The order of the low levels of two electrons on four charges 3/4 (60° rhombus, R = 2.5 bohr)

Two electrons move in the continuum around fixed point charges: X(1), X(2), X(3) and X(4) go round a rhombus of side R, whose angle at X(1) is 60°, where R = 2.5. In atomic units Ĥ = h₁ + h₂ + 1/r₁₂, with h = −∇²/2 − (3/4)/r_X(1) − (3/4)/r_X(2) − (3/4)/r_X(3) − (3/4)/r_X(4). Energies omit the Coulomb energy among the centres, 5·(9/16)/2.5 + (9/16)/4.33 ≈ 1.255. The point group is D2h, with X(1) at (2.17, 0, 0), X(2) at (0, 1.25, 0), X(3) at (−2.17, 0, 0) and X(4) at (0, −1.25, 0). Levels are numbered 1¹Ag, 2¹Ag, … in each sector. How much of their order can be proved?

Bounds are rounded outwards (lower ones down, upper ones up). Gaps come from the printed numbers.

The states of h below −0.238 are counted by the eigenvalues above 1 of its Birman–Schwinger kernel. Expanding that in 1540 Sturmians, with a bound on the rest, shows that eigenvalue number 29 is at most 0.963, so there are only 28: 7×ag + 5×b₃u + 5×b₂u + 4×b₁u + 2×b₁g + 2×b₂g + 2×b₃g + au. Gaussian orbitals |i⟩ approximate those, and b₁u + 3×ag + 2×b₃u + b₁g + b₂g + b₃g + b₂u more allow for correlation. Bounds on their residuals prove h ≥ Σ eᵢ|i⟩⟨i| − 0.238(1 − P), where P projects on all 38. These are the main ones used below, with their radius about the centre of charge, their mean inverse distance from each kind of centre (which shows where they sit) and their e:

orbital | √⟨r²⟩ | ⟨1/r_X(1)⟩ | ⟨1/r_X(2)⟩ | e
1ag | 1.84 | 0.48 | 0.66 | −1.3013
1b₃u | 2.59 | 0.60 | 0.41 | −0.9620
1b₂u | 2.37 | 0.36 | 0.65 | −0.8900
1b₁u | 2.98 | 0.33 | 0.39 | −0.6957
2ag | 3.2 | 0.51 | 0.42 | −0.6836
3ag | 4.2 | 0.29 | 0.31 | −0.5388
1b₁g | 4.0 | 0.30 | 0.31 | −0.4937

Without repulsion a configuration has its bare energy, the sum of its e. A state with an electron outside P is only known to lie above −1.3013 − 0.238 = −1.5393, a ceiling on every bound from these orbitals. Bazley's projection restores part of the repulsion: by Cauchy–Schwarz, 1/r₁₂ is at least the operator that is (Q r₁₂ Q)⁻¹ on a set Q of configurations and 0 elsewhere, so that replacement lowers every level. Here Q holds all 1444 products, and the true Ĥ in the same space gives upper bounds (26 s). Each gap is relative to the level's distance below the one-electron ion at −1.301.

level | leading configuration (uncertified) | its bare energy | lower | upper | gap
1¹Ag | (1ag)² 91% | −1.3013 − 1.3013 = −2.6026 | −2.147 | −2.134 | 1.6%
1³B₃u | 1ag 1b₃u 97% | −1.3013 − 0.9620 = −2.2633 | −1.951 | −1.947 | 0.62%
1³B₂u | 1ag 1b₂u 96% | −1.3013 − 0.8900 = −2.1913 | −1.858 | −1.852 | 1.1%
1¹B₃u | 1ag 1b₃u 89% | −1.3013 − 0.9620 = −2.2633 | −1.826 | −1.812 | 2.7%
1¹B₂u | 1ag 1b₂u 82% | −1.3013 − 0.8900 = −2.1913 | −1.738 | −1.720 | 4.3%
1³B₁u | 1ag 1b₁u 93% | −1.3013 − 0.6957 = −1.9970 | −1.694 | −1.690 | 1.0%
1³Ag | 1ag 2ag 89% | −1.3013 − 0.6836 = −1.9849 | −1.683 | −1.676 | 1.9%
2¹Ag | 1ag 2ag 57% | −1.3013 − 0.6836 = −1.9849 | −1.680 | −1.671 | 2.4%
1¹B₁u | 1ag 1b₁u 83% | −1.3013 − 0.6957 = −1.9970 | −1.652 | −1.643 | 2.6%
2³Ag | 1ag 3ag 84% | −1.3013 − 0.5388 = −1.8401 | −1.595 | −1.590 | 1.7%
3¹Ag | 1ag 3ag 69% | −1.3013 − 0.5388 = −1.8401 | −1.593 | −1.587 | 2.1%
1¹B₁g | 1ag 1b₁g 54% | −1.3013 − 0.4937 = −1.7950 | −1.576 | −1.573 | 1.1%
1³B₁g | 1ag 1b₁g 81% | −1.3013 − 0.4937 = −1.7950 | −1.546 | −1.542 | 1.7%

The same calculation puts every other level at −1.540 or above, so exactly 7·1 + 6·3 = 25 states lie lower, counting each level's spin and spatial degeneracy. The proved order is 1¹Ag < 1³B₃u < 1³B₂u < 1¹B₃u < 1¹B₂u < 1³B₁u < {1³Ag, 2¹Ag} < 1¹B₁u < {2³Ag, 3¹Ag} < 1¹B₁g < 1³B₁g, with overlapping enclosures in braces. Repulsion puts 1³B₂u below 1¹B₃u, although 1ag 1b₂u starts 0.0720 above 1ag 1b₃u.

Separate Temple–Lehmann bounds with correlated Gaussians narrow 1¹Ag to [−2.13658878, −2.13658667], 1³B₃u to [−1.94817485, −1.94817275], 1³B₂u to [−1.85372728, −1.85372244], 2¹Ag to [−1.673338, −1.673261] and 3¹Ag to [−1.58868, −1.58855]. That sharpens the order to 1¹Ag < 1³B₃u < 1³B₂u < 1¹B₃u < 1¹B₂u < 1³B₁u < 1³Ag < 2¹Ag < 1¹B₁u < 2³Ag < 3¹Ag < 1¹B₁g < 1³B₁g.

Where one configuration makes up at least half of both a triplet and a singlet of the same symmetry, the best of these enclosures test Hund's rule. The means are those of the pure configuration in each spin:

configuration | levels | ⟨r₁₂⟩ | ⟨1/r₁₂⟩ | singlet − triplet | lower level
1ag 1b₃u | 1³B₃u, 1¹B₃u | 3.41, 2.46 | 0.334, 0.525 | [0.12217275, 0.13617485] | triplet
1ag 1b₂u | 1³B₂u, 1¹B₂u | 3.19, 2.33 | 0.358, 0.572 | [0.11572244, 0.13372728] | triplet
1ag 1b₁u | 1³B₁u, 1¹B₁u | 3.48, 3.02 | 0.333, 0.425 | [0.038, 0.051] | triplet
1ag 2ag | 1³Ag, 2¹Ag | 3.44, 3.27 | 0.335, 0.437 | [0.002662, 0.009739] | triplet
1ag 3ag | 2³Ag, 3¹Ag | 4.29, 4.21 | 0.271, 0.316 | [0.00132, 0.00645] | triplet
1ag 1b₁g | 1³B₁g, 1¹B₁g | 4.09, 4.04 | 0.286, 0.315 | [−0.034, −0.027] | singlet